Four spin-½ fermions on a ring with a lattice of six wells

Four spin-½ fermions (ħ = m = 1) move in the continuum on a ring of circumference 12, with −6 ≤ x ≤ 6, in the potential v(x) = −cos(πx). They have the softened dipolar repulsion w(r) = 2/(r² + 0.5625)^(3/2) along the chord r = (12/π)|sin(πΔx/12)|. E is the lowest singlet without flux. What does a flux Φ of half a quantum do?

Bounds, including those on w and one-particle levels, are rounded outwards (lower ones down, upper ones up). Gaps come from the printed numbers.

The lowest one-particle levels are:
Φ | orbital | free wavenumber | energy to first order in v | certified at least
0 | 1 | 0 | 0 + 0 | −0.100
0 | 2, 3 | ±(1/6)π | 0.137 + 0 ± 0 | 0.025, 0.025
0 | 4, 5 | ±(1/3)π | 0.548 + 0 ± 0 | 0.379, 0.379
½ | 1, 2 | ±(1/12)π | 0.034 + 0 ± 0 | −0.068, −0.068
½ | 3, 4 | ±(1/4)π | 0.308 + 0 ± 0 | 0.178, 0.178
Dropping w gives E ≥ −2 × 0.100 + 2 × 0.025 = −0.150, and w ≥ w(12/π) ≥ 0.033 for each of six pairs raises that to 0.048.

A preliminary trial state gives E ≤ 1.12. Bazley's inequality w ≥ P[P(w + c)⁻¹P]⁻¹P − c holds for any projection P and shift c > 0. If P keeps the orbital products with energy under the cutoff 1.12 + 6c, all others stay at or above 1.12, and a finite matrix gives the bound. Projected singly, the pairs in the orbitals (1,1,2,2), even or odd under exchange, would trade means for harmonic means:
pair | number | ⟨w⟩ | 1/⟨1/(w + 0.2)⟩ − 0.2
(1,1) even | 1 | 0.619 | 0.153
(1,2) odd | 3 | 0.620 − 0.530 ≈ 0.090 | 0.063
(1,2) even | 1 | 0.620 + 0.530 ≈ 1.150 | 0.336
(2,2) even | 1 | 0.834 | 0.173
That configuration's mean energy is about −0.150 + 0.619 + 3 × 0.090 + 1.150 + 0.834 ≈ 2.723. The cutoff 2.32 keeps 144 singlets and gives 0.949.

Rayleigh–Ritz gives upper bounds, and gaps are relative to w's effect, 1.20.
c | cutoff | states | lower | upper | gap | time
0.2 | 2.32 | 144 | 0.94 | 1.11 | 14% | 0.22 s
0.5 | 4.12 | 408 | 1.018 | 1.056 | 3.2% | 0.58 s
1 | 7.12 | 1119 | 1.0392 | 1.0465 | 0.61% | 1.8 s
So 1.0392 ≤ E ≤ 1.0465.

The same method encloses the other states.
state | bound without w | main orbitals and weight | lower | upper | minus E
lowest triplet at Φ = 0 | −0.150 | degenerate | 1.0271 | 1.0325 | [−0.0194, −0.0067]
lowest quintet at Φ = 0 | 0.329 | degenerate | 1.1698 | 1.1714 | [0.1233, 0.1322]
lowest singlet at Φ = ½ | −0.272 | degenerate | 1.0151 | 1.0188 | [−0.0314, −0.0204]
lowest triplet at Φ = ½ | −0.026 | degenerate | 1.0676 | 1.0750 | [0.0211, 0.0358]
lowest quintet at Φ = ½ | 0.220 | degenerate | 1.0578 | 1.0594 | [0.0113, 0.0202]
The flux lowers the ground state by between 0.0083 and 0.0174. The ground state is a triplet at Φ = 0 and a singlet at Φ = ½.

Other repulsions give:
w | ground state at Φ = 0 | at Φ = ½ | shift
0.2/(r² + 0.5625)^(3/2) | triplet [0.0493, 0.0539] | singlet [−0.0430, −0.0375] | [−0.0969, −0.0868]
0.5/(r² + 0.5625)^(3/2) | triplet [0.278, 0.290] | singlet [0.214, 0.229] | [−0.076, −0.049]
1/(r² + 0.5625)^(3/2) | triplet [0.570, 0.584] | singlet [0.535, 0.549] | [−0.049, −0.021]
3/(r² + 0.5625)^(3/2) | triplet or singlet [1.397, 1.427] | singlet [1.400, 1.420] | [−0.027, 0.023]